The scattering parameter of the finite-range potential −r⁴ ln r in two dimensions, |m| = 1, bounded by its Born series

In the continuum in two dimensions, H = −∇² + g v(r) (ħ = 1, mass ½), with v(r) = −r⁴ ln r for r < 1 and v = 0 beyond. At zero energy and |m| = 1 the radial function R approaches r − a/r. How tightly do N Born terms confine a at g = −53 and g = 500, and what changes with |m| = 2?

Bounds are rounded outwards (lower ones down, upper ones up), as is the limit on the eigenvalues x, but coefficients in formulas go to the nearest. Percentages, except shares of μ, come from the printed numbers.

Expand R/r = Σ(−g)ⁿfₙ from the free solution f₀ = 1. Later orders are bounded and solve −fₙ₊₁″ − 3fₙ₊₁′/r = v fₙ with fₙ₊₁′(1) = −2fₙ₊₁(1). Then a = m₀g − m₁g² + m₂g³ − …, with mₙ = fₙ₊₁(1).

v f₀ = −r⁴ ln(r)
f₁ = 1/72 − 7r⁶/1152 + r⁶ ln(r)/48
m₀ = 1/128 = 0.0078125
v f₁ = −r⁴ ln(r)/72 + 7r¹⁰ ln(r)/1152 − r¹⁰ ln²(r)/48
f₂ = 53/331776 − 7r⁶/82944 + r⁶ ln(r)/3456 + 1145r¹²/113799168 − 101r¹² ln(r)/1354752 + r¹² ln²(r)/8064
m₁ = 15/175616 ≈ 0.00008541363
m₂ ≈ 9.514989×10⁻⁷, m₃ ≈ 1.061911×10⁻⁸, m₄ ≈ 1.185376×10⁻¹⁰, m₅ ≈ 1.323225×10⁻¹², m₆ ≈ 1.477109×10⁻¹⁴

These are moments of a positive measure μ on the eigenvalues x of the Birman–Schwinger kernel K = √v (−∇²)⁻¹ √v, and a = ∫ g dμ/(1 + gx). Here Tr K = 1/72 ≈ 0.013889, which exceeds each x, so 0 < x < 1/72. For g > −72, Jensen's inequality for dμ shows that (g/128)/(1 + 15g/1372) is below a for repulsion and above it for attraction. For x dμ it gives a ≤ g/128 − (15g²/175616)/(1 + 0.0111399g). For (1 − 72x)dμ, whose mean is (m₁ − 72m₂)/(m₀ − 72m₁) ≈ 0.0101675, it gives a ≥ 0.00620558g/(1 + 0.0101675g) + 0.00160692g/(1 + g/72). With m₀m₂ − m₁² ≈ 1.3810×10⁻¹⁰, m₀m₃ − m₁m₂ ≈ 1.6909×10⁻¹² and m₁m₃ − m₂² ≈ 1.6669×10⁻¹⁵, the two-point Gauss rule sharpens the first formula to (g/128 + 0.0000102420g²)/(1 + 0.0122439g + 0.0000120703g²). Decimals are shown rounded, while these formulas, the Born sums and the bounds use unrounded ones. The tables use such rules for N moments, fixing nodes at the ends of the range as needed (Radau, Lobatto), and gaps are relative to a as found by direct integration.

At g = −53 the sector has no bound state, since 53 < 72:
N | Born sum | lower | upper | gap
1 | −0.4141 | −1.57 | −0.41 | 116%
2 | −0.6540 | −1.33 | −0.984 | 35%
3 | −0.7956 | −1.036 | −0.99984 | 3.6%
4 | −0.8794 | −1.0033 | −1.0008187 | 0.25%
5 | −0.9290 | −1.000849 | −1.00082674 | 0.0022%
Direct integration (uncertified) gives −1.00082690, so the four-term sum misses by 12% and the Gauss rule by 0.00082%.

At g = 500 the series diverges, its radius being below m₀/m₁ ≈ 91.47:
N | Born sum | lower | upper | gap
1 | 3.906 | 0.491 | 3.91 | 535%
2 | −17.45 | 0.604 | 1.219 | 96%
3 | 101.5 | 0.611 | 0.657 | 7.2%
4 | −562.2 | 0.63777 | 0.653 | 2.4%
5 | 3142 | 0.63788 | 0.63860 | 0.11%
6 | −17530 | 0.6384699 | 0.638574 | 0.016%
7 | 97870 | 0.6384705 | 0.63847453 | 0.00063%
Direct integration (uncertified) gives 0.63847417, so the upper bound has 95% of the slack at N = 4. The hard sphere's a ≤ 1 beats the upper bound up to N = 2.

With |m| = 2, R approaches r² − a/r², R/r² = Σ(−g)ⁿfₙ, f₀ = 1 and −fₙ₊₁″ − 5fₙ₊₁′/r = v fₙ with fₙ₊₁′(1) = −4fₙ₊₁(1):
v f₀ = −r⁴ ln(r)
f₁ = 1/144 − r⁶/225 + r⁶ ln(r)/60
m₀ = 1/400 = 0.0025
v f₁ = −r⁴ ln(r)/144 + r¹⁰ ln(r)/225 − r¹⁰ ln²(r)/60
f₂ = 37/1036800 − r⁶/32400 + r⁶ ln(r)/8640 + 409r¹²/66355200 − 67r¹² ln(r)/1382400 + r¹² ln²(r)/11520
m₁ = 9/819200 ≈ 0.00001098633
m₂ ≈ 5.096296×10⁻⁸, m₃ ≈ 2.385316×10⁻¹⁰
Now Tr K = 1/144 ≈ 0.0069444 and Tr K² = 1/43200 ≈ 0.000023148, so 0 < x < 1/207. For g > −207, 0.000376734g/(1 + 0.00193506g) + 0.00212327g/(1 + g/207) ≤ a ≤ g/400 − (9g²/819200)/(1 + 0.00463876g). At g = −53 that is −0.173511 ≤ a ≤ −0.173421, around the integrated −0.17345233, a gap of 0.052% instead of 3.6%. The Gauss rule (g/400 + 2.59200×10⁻⁶ g²)/(1 + 0.00543133g + 3.48297×10⁻⁶ g²) gives a ≤ −0.17345208. Numerically, the largest x is 1/213.2 instead of 1/89.58, and its share of μ 92% instead of 98%.